Temple and Schur bounds for Fe₄Ni as a 5-site fragment of the face-centred cubic lattice

Sites 1, 2, 3, 5 are Fe³⁺ (s = 5/2); site 4 is Ni²⁺ (s = 1). H = Σ J Sᵢ·Sⱼ over 5 bonds (model values, cm⁻¹):
J = 30 on 1–3
J = 11 on 2–4
J = 10 on 3–4, 4–5
J = 8 on 1–4
Bound E(S), the lowest energy of total spin S, and find the ground state's spin.

Bounds are rounded outwards (lower ones down, upper ones up), and the squared elements w and the terms of Schur's sum are rounded up. Errors and differences come from the printed numbers.

With S(…) summing spins, H is H₀ = 30 S₁·S₃ + 10 S(1,2,3,5)·S₄ plus V = −2 S₁·S₄ + S₂·S₄. If S(1,3), S(1,3,5) and S(1,2,3,5) have spins a, b and c, H₀ has Kambe's levels ε = 15 a(a+1) − 5 c(c+1) + 5 S(S+1) − 272.5. Piece by piece,
  −2 S₁·S₄ ≥ −2×(5/2)×1 = −5
  S₂·S₄ ≥ −1×(5/2 + 1) = −3.5
So V ≥ −5 − 3.5 = −8.5.

By Weyl, a sector's nth level is at least its nth ε − 8.5; ρ is this bound for n = 2. Its first Kambe state has ⟨H⟩ = η ≥ E, where each bond of V adds J × projection factors × the dot product of the groups it joins. V's squared elements w to other states follow from 6j symbols, and only nonzero ones are listed. Temple gives E ≥ η − Σw/(ρ − η) if η < ρ. The Schur complement gives E ≥ L if L < ρ and Σ w/(ε − 8.5 − L) ≤ η − L.

S = 4, 69 multiplets: (a, b, c) = (0, 5/2, 5) at ε = −322.5, (1, 5/2, 5) at −292.5, (1, 7/2, 5) at −292.5, (0, 5/2, 4) at −272.5, …
  η = −322.5 + 0 + 1×(1/2)×(−6) = −325.5, and ρ = −301.
  To (1, 5/2, 5) at −292.5: w = 2²×3 = 12
  To (1, 7/2, 5) at −292.5: w = 2²×1/2 = 2
  To (0, 5/2, 4) at −272.5: w < 1.223
  To (1, 3/2, 4) at −242.5: w = 2²×154/81 < 7.605
  To (1, 5/2, 4) at −242.5: w = 2²×11/27 < 1.63
  To (1, 7/2, 4) at −242.5: w = 2²×2/81 < 0.09877
  Temple: E ≥ −325.5 − 24.55677/24.5 ≥ −326.503.
  Schur: L = −326.207 works, as 12/25.207 + 2/25.207 + 1.223/45.207 + 7.605/75.207 + 1.63/75.207 + 0.09877/75.207 ≤ 0.4761 + 0.0794 + 0.0271 + 0.1012 + 0.0217 + 0.0014 = 0.7069 ≤ 0.707.

S = 3, 69 multiplets: (a, b, c) = (0, 5/2, 4) at ε = −312.5, (1, 3/2, 4) at −282.5, (1, 5/2, 4) at −282.5, (1, 7/2, 4) at −282.5, …
  η = −312.5 + 0 + 1×(1/2)×(−5) = −315, and ρ = −291.
  To (1, 3/2, 4) at −282.5: w = 2²×175/288 < 2.431
  To (1, 5/2, 4) at −282.5: w = 2²×25/12 < 8.334
  To (1, 7/2, 4) at −282.5: w = 2²×275/288 < 3.82
  To (0, 5/2, 3) at −272.5: w < 2.143
  To (1, 3/2, 3) at −242.5: w = 2²×45/32 = 5.625
  To (1, 5/2, 3) at −242.5: w = 2²×5/7 < 2.858
  To (1, 7/2, 3) at −242.5: w = 2²×15/224 < 0.2679
  Temple: E ≥ −315 − 25.4789/24 ≥ −316.062.
  Schur: L = −315.786 works, as 2.431/24.786 + 8.334/24.786 + 3.82/24.786 + 2.143/34.786 + 5.625/64.786 + 2.858/64.786 + 0.2679/64.786 ≤ 0.0981 + 0.3363 + 0.1542 + 0.0617 + 0.0869 + 0.0442 + 0.0042 = 0.7856 ≤ 0.786.

Diagonalization certifies −326.07857 ≤ E(4) ≤ −326.07856. Errors from that upper end, relative to η − E ≈ −325.5 + 326.07856 = 0.57856, with Schur and Ritz keeping the lowest Kambe states exactly:
  Weyl: ≥ −331 (851%)
  Temple: ≥ −326.503 (73%)
  1 state: ≥ −326.207 (22%), ≤ −325.5 (100%)
  3 states: ≥ −326.094 (2.7%), ≤ −325.955 (21%)
  7 states: ≥ −326.07873 (0.029%), ≤ −326.0768 (0.30%)
  11 states: ≥ −326.07861 (<0.01%), ≤ −326.07794 (0.11%)
Second-order perturbation theory, −325.5 − 12/30 − 2/30 − 1.223/50 − 7.605/80 − 1.63/80 − 0.09877/80 ≈ −326.108, is too low by 5.1% of η − E.

For other spins Weyl gives E(2) ≥ −311 from (0, 5/2, 3), E(5) ≥ −311 from (1, 7/2, 6), E(1) ≥ −301 from (0, 5/2, 2), and no less for the rest. So S = 4 is lowest, by between −315.786 + 326.07856 = 10.29256 and −315 + 326.07857 = 11.07857 cm⁻¹.